Bounds on the spin states of a linear bridge between formally t₂g² and t₂g³ ions

The cluster has eight orbitals and nine electrons, with model parameters in eV:
- ions A and B: orbitals xz, yz and xy at ε = −17, with xy raised by 0.5; U = 8, J = 1
- ligand L: orbitals x and y at ε = −6; U = 4, J = 1.2
Each atom has Σ εᵢnᵢ + U Σ nᵢ↑nᵢ↓, plus Kanamori's (U − 5J/2)nᵢnⱼ − 2J Sᵢ·Sⱼ + J(c†ᵢ↑c†ᵢ↓cⱼ↓cⱼ↑ + h.c.) for each pair of its orbitals. The hopping −t Σσ (c†ᵢσ cⱼσ + h.c.) has t = 0.6 for A(xz)–L(x), A(yz)–L(y), B(xz)–L(x) and B(yz)–L(y).

E(S) is this finite model's lowest energy with total spin S, measured from −83 eV, the rounded minimum without hopping. Which spin is lowest, and how much of the Hilbert space does a proof need?

Bounds are rounded outwards (lower ones down, upper ones up, after a tiny safety margin that can shift even round values). Unless stated otherwise, differences and percentages come from the printed numbers.

Write n(s) for an atom with n electrons and spin s. The atomic multiplets used below are
- A and B: 2(1) at −28.5; 3(3/2) at −35.5; 3(1/2) at −32.5 and −30.5; 4(1) at −32.5; 4(0) at −30.5; 5(1/2) at −24.5
- L: 1(1/2) at −6; 2(1) at −11.6; 2(0) at −9.2 and −6.8; 3(1/2) at −12; 4(0) at −12

Sort the states of spin S into classes by the multiplet on each atom, merging classes that differ by a symmetry of the bond pattern. If a state's parts have lengths xₖ, then ⟨H⟩ ≥ Σ fₖxₖ² − 2Σ τₖₗxₖxₗ, where fₖ is class k's atomic energy and τₖₗ, for l < k, is the norm of the hopping between two classes. So this comparison matrix's lowest eigenvalue bounds E(S) from below. H also conserves the parity of the electron count in each of {A(xz), L(x), B(xz)}, {A(yz), L(y), B(yz)}, A(xy) and B(xy), so each parity sector can have its own matrix, and E(S) is at least the least of their bounds. Numerically a lowest state lies in (even, odd, odd, odd) for S = 1/2 and 5/2. There the matrix has 48 classes for S = 1/2 and 14 classes for S = 5/2, of which the table lists the main ones.

class | A L B | f | τ to earlier rows, S = 1/2 | τ to earlier rows, S = 5/2 | x² at the bound, S = 5/2 | true weight
1 | 3(3/2) 3(1/2) 3(3/2) | 0 | – | – | 0.877 | 0.926
2 | 3(3/2) 3(1/2) 3(1/2) | 3 | – | – | 0.012 | 0.004
3 | 4(1) 2(1) 3(3/2) | 3.4 | 0.735 to 1, 0.648 to 2 | 0.812 to 1, 0.648 to 2 | 0.056 | 0.024
4 | 3(3/2) 3(1/2) 3(1/2) | 5 | 0.424 to 3 | 0.424 to 3 | 0.002 | 0.0008
5 | 4(0) 2(1) 3(3/2) | 5.4 | 0.671 to 2, 0.300 to 4 | 0.671 to 2, 0.300 to 4 | 0.0003 | 0.00006
6 | 4(1) 2(0) 3(3/2) | 5.8 | 0.775 to 1, 0.600 to 2, 0.424 to 4 | 0.917 to 1, 0.600 to 2, 0.424 to 4 | 0.025 | 0.022
7 | 4(1) 2(1) 3(1/2) | 6.4 | 0.346 to 2 | 0.600 to 2 | 0.0003 | 0.00007
8 | 3(3/2) 4(0) 2(1) | 7 | 0.775 to 1, 0.648 to 2, 0.424 to 4 | 0.917 to 1, 0.648 to 2, 0.424 to 4 | 0.017 | 0.016
9 | 4(1) 2(0) 3(3/2) | 8.2 | 0.548 to 1, 0.458 to 2, 0.300 to 4 | 0.648 to 1, 0.458 to 2, 0.300 to 4 | 0.007 | 0.006
10 | 4(1) 2(0) 3(1/2) | 8.8 | 0.693 to 2 | no such state | – | –
11 | 3(1/2) 4(0) 2(1) | 10 | 0.693 to 2 | no such state | – | –
12 | 4(1) 3(1/2) 2(1) | 10 | 0.980 to 3, 0.600 to 6, 0.600 to 7, 0.849 to 8, 0.600 to 9, 0.735 to 10, 0.735 to 11 | 0.775 to 3, 0.600 to 6, 0.600 to 7, 0.849 to 8, 0.600 to 9 | 0.002 | 0.0006
13 | 4(1) 1(1/2) 4(1) | 12 | 1.13 to 3, 0.693 to 6, 0.735 to 7, 0.648 to 9, 0.849 to 10 | 0.949 to 3, 0.849 to 6, 0.849 to 7, 0.735 to 9 | 0.001 | 0.0003
14 | 5(1/2) 1(1/2) 3(3/2) | 17 | 0.600 to 3, 0.424 to 5, 0.600 to 6, 0.424 to 9 | 0.600 to 3, 0.424 to 5, 0.600 to 6, 0.424 to 9 | 0.0003 | 0.0001
the rest | … | … | … | … | 0.00008 | 0.00001

With their entries unrounded, the whole matrices' lowest eigenvalues are at least −0.435 and −0.546. Next, keep all states below a cut in f. Alone they give an upper bound. Keeping their coupling to the rest, whose own block is replaced by floors from its comparison matrix, gives a lower bound. For S = 5/2 the cuts keep 4, 12, 66, 140 and 186 of 216 states. The last row is a verified diagonalization, and the others took 67 s in all.

method | E(1/2) | E(3/2) | E(5/2) | E(7/2)
classes by charge alone | ≥ −1.094 | ≥ −1.019 | ≥ −0.761 | ≥ −0.201
classes by multiplet | ≥ −0.435 | ≥ −0.520 | ≥ −0.546 | ≥ −0.201
classes by multiplet and parity | ≥ −0.435 | ≥ −0.520 | ≥ −0.546 | ≥ −0.201
cut at 1 eV | [−0.435, 0.001] | [−0.520, 0.001] | [−0.546, 0.001] | [−0.201, 0.001]
cut at 3 eV | [−0.435, 0.001] | [−0.520, 0.001] | [−0.546, 0.001] | [−0.201, 0.001]
cut at 6 eV | [−0.435, −0.219] | [−0.475, −0.222] | [−0.438, −0.226] | [−0.201, −0.199]
cut at 10 eV | [−0.359, −0.338] | [−0.385, −0.365] | [−0.407, −0.392] | [−0.201, −0.199]
cut at 16 eV | [−0.354, −0.351] | [−0.380, −0.377] | [−0.405, −0.402] | [−0.201, −0.199]
all states | [−0.3531, −0.3530] | [−0.3797, −0.3796] | [−0.4045, −0.4044] | [−0.2001, −0.1999]

For S = 5/2 the multiplet bound in the sector shown misses the last row's upper end by 0.1416 eV, or 35% of |E(5/2)|, which measures the gain from hopping. Making the true state's couplings between classes all negative accounts for 2% of the unrounded slack; that part is interference around loops of classes. The ground state is a sextet, and the quartet is 24.7 to 24.9 meV higher. Given its upper bound, the rows down to the cut at 10 eV already exclude the other spins shown.

With every hopping scaled, the bound by multiplet and parity and a numerical eigenvector give these brackets.

factor | E(1/2) | E(3/2) | E(5/2) | E(7/2) | width/|E(5/2)|
0.25 | [−0.0243, −0.0218] | [−0.0283, −0.0235] | [−0.0321, −0.0252] | [−0.01319, −0.01318] | 27%
0.5 | [−0.100, −0.087] | [−0.116, −0.094] | [−0.131, −0.101] | [−0.05215, −0.05214] | 30%
1.5 | [−1.134, −0.804] | [−1.407, −0.860] | [−1.282, −0.904] | [−0.42368, −0.42367] | 42%
2 | [−2.368, −1.450] | [−2.906, −1.536] | [−2.305, −1.579] | [−0.70209, −0.70208] | 46%